A moment hierarchy for Cu₅₀Mn₁₂ as a deltoidal hexecontahedron

Sites 1…14, 16, 17, 18, 20, 21, 22, 24…28, 30…34, 36, 37, 38, 40, 42, 44…52, 54, 55, 56, 58, 59, 60 are Cu²⁺ (s = 1/2); sites 15, 19, 23, 29, 35, 39, 41, 43, 53, 57, 61, 62 are Mn²⁺ (s = 5/2). H = Σ J Sᵢ·Sⱼ over 120 bonds (model values, cm⁻¹):
J = 40 on the path 1–2–…–14, the path 24–25–…–28, the path 30–31–…–34, the path 44–45–…–52, 1–24, 1–40, 3–20, 5–42, 7–16, 9–44, 11–58, 13–30, 14–17, 16–17, 17–18, 18–21, 20–21, 21–22, 22–27, 25–36, 28–31, 33–60, 34–37, 36–37, 37–38, 38–51, 40–49, 42–47, 45–54, 52–55, 54–55, 55–56, 56–59, 58–59, 59–60
J = 10 on the path 38–39–…–44, 2–23, 2–41, 4–19, 4–41, 6–19, 6–43, 8–15, 8–43, 10–15, 10–57, 12–15, 12–61, 14–15, 14–29, 15–16, 16–19, 18–19, 18–29, 19–20, 20–23, 22–23, 22–29, 23–24, 23–26, 24–39, 26–35, 28–29, 28–35, 29–30, 30–61, 32–35, 32–61, 34–35, 34–62, 35–36, 36–39, 38–62, 39–50, 41–48, 43–46, 44–57, 46–53, 48–53, 50–53, 52–53, 52–62, 53–54, 54–57, 56–57, 56–62, 57–58, 58–61, 60–61, 60–62
It has 2.5×10²⁴ states and 120 site symmetries. Enclose its ground-state energy E₀.

Bounds are rounded outwards (lower ones down, upper ones up). Gaps and percentages come from the printed bounds.

Luttinger–Tisza. As a matrix, J + diag(μ) ⪰ 0 for μ = 120.1 on {1,3,5,7,9,11,13,17,21,25,27,31,33,37,45,47,49,51,55,59}, 148.4 on {2,4,6,8,10,12,14,16,18,20,22,24,26,28,30,32,34,36,38,40,42,44,46,48,50,52,54,56,58,60} and 14.7 on {15,19,23,29,35,39,41,43,53,57,61,62}. Then H + ½Σ μSᵢ² is a sum of squares, and E₀ ≥ −½Σ μ s(s+1) = −½(20×120.1×0.75 + 30×148.4×0.75 + 12×14.7×8.75) ≥ −3342.0. With s² instead, unentangled states have ⟨H⟩ ≥ −1408.0.

Or split H into solvable pieces and their symmetry images, and add up the minima. S(A) sums the spins on the sites A:
  10 S₂·S(1,3,23,41) ≥ −10×(1/2)×(6 + 1) = −35 [30 images]
  30 S₁·S(2,24,40) ≥ −30×(1/2)×(3/2 + 1) = −37.5 [20 images]
Pairs in several pieces get their full J: 30 + 10 = 40 on 1–2 (and pairs equivalent by symmetry). So E₀ ≥ −30×35 − 20×37.5 = −1800. Luttinger–Tisza's optimum would make 10 S₂·S(1,3,23,41) ≈ −66, below its minimum.

Matrix-product states of spin 25 keeping 10, 30, 100 and 300 multiplets (200 s) certify E₀ ≤ −1574.1, −1610.4, −1626.0 and −1630.8. From below, minimize ⟨H⟩ over moments that obey ⟨O†O⟩ ≥ 0 for O in a growing span of operators, and two commutator conditions that any ground state meets. Quadratics are Sᵢ·Sⱼ, Sᵢ×Sⱼ and the symmetric traceless tensors SᵢᵃSⱼᵇ (also with i = j). Gaps are relative to the best trial energy, −1630.8:
  the identity and the 62 spins, which is Luttinger–Tisza with the best μ (32 moments, <0.1 s): E₀ ≥ −3337.1, gap 105%
  + quadratics on the 120 bonds (267 moments, 0.6 s): E₀ ≥ −1711.3, gap 4.9%
  + quadratics on 360 pairs within distance 2 (1722 moments, 9 s): E₀ ≥ −1647.2, gap 1.0%
  + ⟨[H, Sᵢ·Sⱼ×Sₖ]⟩ = 0 on connected sites (1722 moments, 6 s): no gain at this precision
  + ⟨[O†, [H, O]]⟩ ≥ 0 on bonds (1722 moments, 8 s): E₀ ≥ −1646.6, gap 0.97%
So −26.56 ≤ E₀/62 ≤ −26.30. Entanglement gains at least −1408 + 1630.8 = 222.8 cm⁻¹, and the enclosure's width, 15.8, is 7.1% of that.

The quadratics gain 1689.9 in reaching −1647.2. That bound falls to −1655.0 (under 1% of the gain lost) without Sᵢ·Sⱼ, falls to −1679.7 (2% of the gain lost) without Sᵢ×Sⱼ and barely changes without the tensors.

Uncertified mean ⟨Sᵢ·Sⱼ⟩ in the last relaxation (trial state in brackets), for 660 of the 1891 pairs:
  distance 1: −0.36 (−0.36) on 60 pairs like 1–2, −1.29 (−1.29) on 60 pairs like 2–23
  distance 2: 0.21 (0.20) on 30 pairs like 1–3, 1.10 (1.10) on 60 pairs like 1–23, 0.22 (0.22) on 60 pairs like 2–4, 0.19 (0.19) on 60 pairs like 2–22, 6.07 (6.01) on 30 pairs like 15–19
  distance 3: −0.19 (−0.19) on 120 pairs like 1–4
  distance 4: 0.18 (0.18) on 60 pairs like 1–5
  distance 5: −0.18 (−0.18) on 120 pairs like 1–6
The pieces' gap of 10% arises as the trial state's unrounded correlations give 10 S₂·S(1,3,23,41) ≈ −33.0 against −35 and 30 S₁·S(2,24,40) ≈ −32.1 against −37.5.

With ⟨H⟩ at most the trial energy, quadratics and commutators certify that in any ground state ⟨Sᵢ·Sⱼ⟩, averaged over the 60 pairs like 2–23, is in [−1.35, −1.21], out of [−1.75, 1.25]. Likewise 520.9 ≤ S(S+1) ≤ 684.9, so the total spin is between 23 and 25. As no loop is frustrated, Lieb–Mattis does better, and gives exactly 25.